XY triangle of three spins with a staggered mode

With Pauli matrices X, Y, Z, and no cut-off on the quanta, whose energy is the unit,
H = h + a†a + gV(a + a†), g = 0.8,
h = 0.5(Z₁ + Z₂ + Z₃) − 0.25(X₁X₂ + Y₁Y₂ + X₁X₃ + Y₁Y₃ + X₂X₃ + Y₂Y₃),
V = Z₁ − Z₂ − Z₃.
Enclose the lowest energy E.

Bounds, which may include a small safety margin, are rounded outwards (lower ones down, upper ones up). Gaps come from the printed numbers.

h has the lowest level −1.500. With |A|² = A†A, dropping |a + gV|² leaves h − 0.64V² ≥ −6.366, where
V² = 3 − 2(Z₁Z₂ + Z₁Z₃ − Z₂Z₃).
The bound ignores the commutators
C = [h, V] = −i(X₁Y₂ − Y₁X₂ + X₁Y₃ − Y₁X₃),
D = [V, C] = 4(X₁X₂ + Y₁Y₂ + X₁X₃ + Y₁Y₃),
C†C = 4 − 2(Z₁Z₂ + Z₁Z₃ − X₂X₃ − Y₂Y₃).

Eigenstates have ⟨[H, Va]⟩ = ⟨(C − V)a − gV²⟩ = 0. Adding cg times this and its adjoint turns the square into |a + g(1 − c)V − gcC|², and leaves h − g²[(1 + c²)V² − c(1 − c)D + c²C†C]. Its lowest level, a lower bound on E for any c, is at least −6.333 at c = 0.02, −6.323 at 0.03, −6.316 at 0.05, −6.370 at 0.1 and −6.515 at 0.15 (near the best of eleven values tried, 10 ms in all). For c = 0.05 the operator is
h − 0.6416V² + 0.0304D − 0.0016C†C = −1.9312 + 0.5(Z₁ + Z₂ + Z₃) − 0.1284(X₁X₂ + Y₁Y₂ + X₁X₃ + Y₁Y₃) + 1.2864(Z₁Z₂ + Z₁Z₃) − 0.2532(X₂X₃ + Y₂Y₃) − 1.2832Z₂Z₃.

The adiabatic bound works with the coordinate q = (a + a†)/2 instead. The zero-point energy of an oscillator of frequency κ gives a†a ≥ (1 − κ²)q² − (1 − κ)/2, and what is left can be minimized at each q. The lowest level of h + 1.6qV is concave in q, so it lies above its chords, and its slope is at most 4.8 in size. At q = −2.8, −2.4, …, 2.8 it is at least −13.969, −12.054, −10.141, −8.232, −6.329, −4.446, −2.64, −1.501, −1.796, −3.446, −5.329, −7.232, −9.141, −11.054, −12.969. With κ = 0.05 the worst piece is −0.576 + 4.7825q + 0.9975q² − 0.475, at q ≈ −2.397, so E ≥ −6.784. A finer and wider grid gives −6.783 at κ = 0.05, and a coherent state at q = −2.4 gives E ≤ −6.293.

Ritz gives −2.649 with 1 quantum, −3.714 with 2, −5.006 with 4, −6.039 with 8 and −6.29454 with 16. From below, E ≥ x if every 8×8 pivot Fₙ = h + n − x − (n + 1)g²VFₙ₊₁⁻¹V is positive, where a completed square shows Fₙ ≥ n/2 for large n. With that and Ritz at 44 quanta, E is in [−6.2952997, −6.2952996] (60 ms). Relative to the shift from h's level (≈ 4.80) the gaps are 1.5% (square), 0.43% (commutator) and 10% (adiabatic).

uncertified means | h | V² | D | C†C
lowest level at c = 0 | −0.72 | 8.82 | 3.31 | 8.00
at c = 0.05 | −0.61 | 8.95 | 1.75 | 8.00
Ritz state, with ⟨a†a⟩ ≈ 5.7 | −0.57 | 8.98 | 1.13 | 8.00

As g varies, with the lower bounds on the left:
g | square | commutator (c) | adiabatic (κ) | E | coherent state
0.2 | −1.663 | −1.610 (0.25) | −1.729 (0.7) | [−1.574, −1.573] | −1.539
0.4 | −2.358 | −2.222 (0.15) | −2.542 (0.2) | [−2.134, −2.133] | −2.087
0.6 | −3.935 | −3.849 (0.1) | −4.284 (0.1) | [−3.808, −3.807] | −3.800
0.8 | −6.366 | −6.316 (0.05) | −6.783 (0.05) | [−6.296, −6.295] | −6.293
1.2 | −13.506 | −13.484 (0.02) | −13.975 (0) | [−13.475, −13.474] | −13.465
1.6 | −23.565 | −23.554 (0.01) | −24.049 (0) | [−23.549, −23.548] | −23.545